The curvature of the energy in N for hard-core bosons on a square with a triangular roof

The bonds ⟨ij⟩ are 1–2, 1–4, 1–5, 2–3, 2–5, 3–4. N bosons, at most one to a site, have H = Σ [V nᵢnⱼ − t(bᵢ†bⱼ + bⱼ†bᵢ)]. With E(N) the lowest eigenvalue, is G = E(N + 1) + E(N − 1) − 2E(N) positive?
  (a) N = 2; t = 3 on 1–2, 1–5, 2–5 and 2 elsewhere; V = 4 on 1–2, 3–4, 2 on 1–4, 2–3 and 6 elsewhere
  (b) N = 2; t = 3 on 1–2, 2 on 1–5, 2–5 and 1 elsewhere; V = −1 on 1–2, 1–4, 2–3 and 2 elsewhere

Bounds are rounded outwards (lower ones down, upper ones up). Percentages come from the rounded numbers as printed.

(a) Take N = 1. No off-diagonal element is positive, so by Perron–Frobenius some ground state is nonnegative and has every symmetry. Up to the site permutation (1 2)(3 4), the amplitudes (with their weights) are ψ₁ on 10000 (2), ψ₂ on 00100 (2), ψ₃ on 00001 (1). The weight w counts the configurations that share an amplitude. H is symmetric for the squared norm Σ wψ², and ⟨H⟩ = Σ wψ(Hψ)/Σ wψ². On the amplitudes, H acts as
  (Hψ)₁ = −3ψ₁ − 2ψ₂ − 3ψ₃
  (Hψ)₂ = −2ψ₁ − 2ψ₂
  (Hψ)₃ = −6ψ₁
For any positive ψ, the lowest level is a weighted average of the entry-by-entry ratios Hψ/ψ, as the overlap of ψ with that nonnegative ground state shows. So the least ratio is a lower bound (Barta), while ⟨H⟩ is an upper bound. ψ = (23, 10, 21) gives Hψ = (−152, −66, −138), with ratios of about −6.61, −6.6, −6.57. The least gives E(1) ≥ −152/23 ≥ −6.6087, and ⟨H⟩ = (−6992 − 1320 − 2898)/(1058 + 200 + 441) ≤ −6.5979.

Take N = 2. The amplitudes (with their weights) are ψ₁ on 11000 (1), ψ₂ on 10100 (2), ψ₃ on 10010 (2), ψ₄ on 10001 (2), ψ₅ on 00110 (1), ψ₆ on 00101 (2). Now
  (Hψ)₁ = 4ψ₁ − 4ψ₂ − 6ψ₄
  (Hψ)₂ = −2ψ₁ − 5ψ₃ − 2ψ₅ − 3ψ₆
  (Hψ)₃ = −5ψ₂ + 2ψ₃ − 3ψ₆
  (Hψ)₄ = −3ψ₁ + 3ψ₄ − 2ψ₆
  (Hψ)₅ = −4ψ₂ + 4ψ₅
  (Hψ)₆ = −3ψ₂ − 3ψ₃ − 2ψ₄ − 2ψ₆
ψ = (8, 17, 13, 5, 6, 16) gives Hψ = (−66, −141, −107, −41, −44, −132), with ratios of about −8.25, −8.29, −8.23, −8.2, −7.33, −8.25. The least gives E(2) ≥ −141/17 ≥ −8.2942, and ⟨H⟩ = (−528 − 4794 − 2782 − 410 − 264 − 4224)/(64 + 578 + 338 + 50 + 36 + 512) = −2167/263 ≤ −8.2395.

Take N = 3. The amplitudes (with their weights) are ψ₁ on 11100 (2), ψ₂ on 11001 (1), ψ₃ on 10110 (2), ψ₄ on 10101 (2), ψ₅ on 10011 (2), ψ₆ on 00111 (1). Now
  (Hψ)₁ = 4ψ₁ − 2ψ₃ − 3ψ₄ − 3ψ₅
  (Hψ)₂ = 16ψ₂ − 4ψ₄
  (Hψ)₃ = −2ψ₁ + 3ψ₃ − 3ψ₆
  (Hψ)₄ = −3ψ₁ − 2ψ₂ + 6ψ₄ − 5ψ₅ − 2ψ₆
  (Hψ)₅ = −3ψ₁ − 5ψ₄ + 8ψ₅
  (Hψ)₆ = −6ψ₃ − 4ψ₄ + 4ψ₆
ψ = (27, 6, 26, 29, 20, 37) gives Hψ = (−91, −20, −87, −93, −66, −124), with ratios of about −3.37, −3.33, −3.35, −3.21, −3.3, −3.35. The least gives E(3) ≥ −91/27 ≥ −3.3704, and ⟨H⟩ = (−4914 − 120 − 4524 − 5394 − 2640 − 4588)/(1458 + 36 + 1352 + 1682 + 800 + 1369) ≤ −3.3119.

Hence G ≥ −3.3704 − 6.6087 − 2·(−8.2395) = 6.4999 and G ≤ −3.3119 − 6.5979 − 2·(−8.2942) = 6.6786, a range of 2.7% of the uncertified numerical value 6.572. So G > 0, and at any chemical potential μ strictly between −1.6308 and 4.8691, E − μN is lower at N = 2 than at 1 or 3.

(b) Take N = 1. Up to the site permutation (1 2)(3 4), the amplitudes (with their weights) are ψ₁ on 10000 (2), ψ₂ on 00100 (2), ψ₃ on 00001 (1). Now
  (Hψ)₁ = −3ψ₁ − ψ₂ − 2ψ₃
  (Hψ)₂ = −ψ₁ − ψ₂
  (Hψ)₃ = −4ψ₁
ψ = (39, 10, 32) gives Hψ = (−191, −49, −156), with ratios of about −4.90, −4.9, −4.875. The least gives E(1) ≥ −49/10 = −4.9, and ⟨H⟩ = (−14898 − 980 − 4992)/(3042 + 200 + 1024) ≤ −4.8921.

Take N = 2. The amplitudes (with their weights) are ψ₁ on 11000 (1), ψ₂ on 10100 (2), ψ₃ on 10010 (2), ψ₄ on 10001 (2), ψ₅ on 00110 (1), ψ₆ on 00101 (2). Now
  (Hψ)₁ = −ψ₁ − 2ψ₂ − 4ψ₄
  (Hψ)₂ = −ψ₁ − 4ψ₃ − ψ₅ − 2ψ₆
  (Hψ)₃ = −4ψ₂ − ψ₃ − 2ψ₆
  (Hψ)₄ = −2ψ₁ − ψ₄ − ψ₆
  (Hψ)₅ = −2ψ₂ + 2ψ₅
  (Hψ)₆ = −2ψ₂ − 2ψ₃ − ψ₄ − ψ₆
ψ = (22, 33, 33, 13, 8, 26) gives Hψ = (−140, −214, −217, −83, −50, −171), with ratios of about −6.36, −6.48, −6.58, −6.38, −6.25, −6.58. The least gives E(2) ≥ −171/26 ≥ −6.5770, and ⟨H⟩ = (−3080 − 14124 − 14322 − 2158 − 400 − 8892)/(484 + 2178 + 2178 + 338 + 64 + 1352) ≤ −6.5174.

Take N = 3. The amplitudes (with their weights) are ψ₁ on 11100 (2), ψ₂ on 11001 (1), ψ₃ on 10110 (2), ψ₄ on 10101 (2), ψ₅ on 10011 (2), ψ₆ on 00111 (1). Now
  (Hψ)₁ = −3ψ₁ − ψ₃ − 2ψ₄ − 2ψ₅
  (Hψ)₂ = 3ψ₂ − 2ψ₄
  (Hψ)₃ = −ψ₁ − 2ψ₃ − 2ψ₆
  (Hψ)₄ = −2ψ₁ − ψ₂ + 2ψ₄ − 4ψ₅ − ψ₆
  (Hψ)₅ = −2ψ₁ − 4ψ₄ + ψ₅
  (Hψ)₆ = −4ψ₃ − 2ψ₄ + 2ψ₆
ψ = (20, 3, 9, 13, 13, 8) gives Hψ = (−121, −17, −54, −77, −79, −46), with ratios of about −6.05, −5.67, −6, −5.92, −6.08, −5.75. The least gives E(3) ≥ −79/13 ≥ −6.0770, and ⟨H⟩ = (−4840 − 51 − 972 − 2002 − 2054 − 368)/(800 + 9 + 162 + 338 + 338 + 64) ≤ −6.0122.

Hence G ≥ −6.077 − 4.9 − 2·(−6.5174) = 2.0578 and G ≤ −6.0122 − 4.8921 − 2·(−6.577) = 2.2497, a range of 9.0% of the numerical value 2.132. So G > 0, and at any chemical potential μ strictly between −1.6174 and 0.4404, E − μN is lower at N = 2 than at 1 or 3.